Two qubits with XY exchange, and one mode with anisotropic coupling

With Pauli matrices X, Y, Z and an untruncated oscillator a, in units of a's quantum,
H = 0.5(Z₁ + Z₂) − 0.25(X₁X₂ + Y₁Y₂) + a†a + [(X₁ + X₂ + 0.5i(Y₁ + Y₂))a† + h.c.].
Bound the ground energy E from below, by sums of squares and by constraints on the ground state's moments.

Bounds are rounded outwards (lower ones down, upper ones up). Gaps and percentages come from the printed numbers, unless stated otherwise.

H is real and commutes with Z₁Z₂(−1)^(a†a) and the relabelling (2 → 1, 1 → 2). A Ritz state with up to 20 quanta gives E ≤ −4.41637, which is S ≈ 3.42 below the uncoupled level at −1.000. Dropping the square A†A with A = X₁ + X₂ + 0.5i(Y₁ + Y₂) + a leaves −2.5 + 1.5(Z₁ + Z₂) − 2.25X₁X₂ − 0.75Y₁Y₂, so E ≥ −5.8542, a gap of 0.42 S.

Any other squares A†A may be dropped too, if what remains acts on the qubits alone. Letting A combine a, a† and qubit operators of the same symmetry gives −4.6718, closing 82% of that gap. Further terms in A, the best pair first, with the runners-up in brackets:
X₁X₂a and X₁X₂a†: −4.6387, 85% closed (in their place, the pair with Z₁Z₂a would reach about −4.6573 and that with Y₁Y₂a −4.6614).

Pruned and rounded, such a certificate is H = R + Σ Qᵢⱼvᵢ†vⱼ, with Q positive semidefinite and given by its lower triangle:
v = (X₁ + X₂, i(Y₁ + Y₂), X₁Z₂ + Z₁X₂, i(Y₁Z₂ + Z₁Y₂), a, a†),
Q = [1.021; −0.167, 0.378; 0.059, −0.267, 0.193; −0.041, 0.015, −0.009, 0.003; 0.671, 0.208, −0.194, −0.019, 0.731; 0.329, −0.292, 0.194, −0.019, 0, 0.269].
Expanding reproduces H's terms with oscillators, here up to adjoints and relabelling:
X₁a: 0.671 + 0.329 = 1
iY₁a: −0.208 − 0.292 = −0.5
a†a: 0.731 + 0.269 = 1
X₁Z₂a: −0.194 + 0.194 = 0
iY₁Z₂a: 0.019 − 0.019 = 0
What remains is R = −3.459 − 1.23X₁X₂ − 1.228Y₁Y₂ − 1.232Z₁Z₂, whose lowest eigenvalue gives E ≥ −4.693. This short version closes 81% of the first gap.

Allowing every A that is linear in the oscillator is the same as minimizing ⟨H⟩ over moments of degree 2 with all ⟨A†A⟩ ≥ 0, and gives −4.4311. An eigenstate also has ⟨[H, O]⟩ = 0, which that optimum violates. Of the most violated cases, these four gain most, with shares from unrounded bounds:
[H, iY₁Z₂a] = 0.5Z₂ − 0.5iY₁X₂ + Y₁Y₂ − Z₁Z₂ + 0.5X₂a + X₁Z₂a − iY₁Z₂a + i(Y₁X₂a² − Y₁X₂a†a) + 2(Y₁Y₂a² + Y₁Y₂a†a − Z₁Z₂a² − Z₁Z₂a†a) has the mean 0.011. Imposed alone, it closes under 1% of what is left.
[H, X₁a] = −1 + 0.5Z₁ − X₁X₂ − 0.5iX₁Y₂ − X₁a + iY₁a + 0.5iZ₁Y₂a − Z₁a² + Z₁a†a has the mean 0.13. Imposed alone, it closes under 1% of what is left.
[H, iY₁a] = 0.5 − Z₁ − iY₁X₂ + 0.5Y₁Y₂ + X₁a − iY₁a + 0.5Z₁X₂a − 2(Z₁a² + Z₁a†a) has the mean 0.25. Imposed alone, it closes under 1% of what is left.
[H, X₁Z₂a] = −Z₂ − 0.5(X₁X₂ − Z₁Z₂) − iX₁Y₂ + 0.5iY₂a − X₁Z₂a + iY₁Z₂a + X₁X₂a² − X₁X₂a†a − Z₁Z₂a² + Z₁Z₂a†a − 2i(X₁Y₂a² + X₁Y₂a†a) has the mean −0.22. Imposed alone, it closes under 1% of what is left.
A ground state has ⟨O†[H, O]⟩ ≥ 0 as well, since O cannot lower its energy. One case limits the fourth moment:
O = a²: ⟨2(X₁a†²a + X₂a†²a) + i(Y₁a†²a + Y₂a†²a) + 2a†²a²⟩ ≤ 0.

In the table O runs over the products whose commutator fits the degree, and ⟨Oᵢ†[H, Oⱼ]⟩ is a positive matrix.
constraints | moments | lower bound | gap/S | time
degree 2: squares | 19 | −4.4311 | 0.0043 | 20 ms
and [H, O] | 19 | −4.4311 | 0.0043 | 20 ms
and O†[H, O] | 19 | −4.4311 | 0.0043 | 40 ms
degree 4: squares alone | 44 | −4.4311 | 0.0043 | 30 ms
and O†[H, O] for O = a² | 44 | −4.4311 | 0.0043 | 30 ms
and [H, O] | 44 | −4.4227 | 0.0019 | 30 ms
and O†[H, O] | 44 | −4.41733* | 2.8e-4 | 80 ms
*Proved, but the solver was too inaccurate to tell whether these constraints give more.
Squares of degree 4 alone gain nothing, as their quartic terms cannot cancel. The solver's residuals are bounded with the ground state's ‖aᵏψ‖ ≤ 3ᵏ, which follows from taking those powers for O. Maximizing ⟨H⟩ under the last row's constraints gives E ≤ −4.4086 with no trial state.

With ⟨H⟩ held below the Ritz bound, the sixth row encloses these moments of the equal mixture of ground states:
moment | first row's optimum (uncertified) | proved
⟨Z₁⟩ | −0.162 | [−0.17, −0.15]
⟨X₁X₂⟩ | 0.942 | [0.93, 0.95]
⟨Y₁Y₂⟩ | 0.052 | [0.053, 0.059]
⟨X₁a⟩ | −1.890 | [−1.92, −1.85]
⟨iY₁a⟩ | 0.100 | [0.08, 0.10]
⟨a²⟩ | 3.680 | [3.62, 3.75]
⟨a†a⟩ | 3.741 | [3.61, 3.84]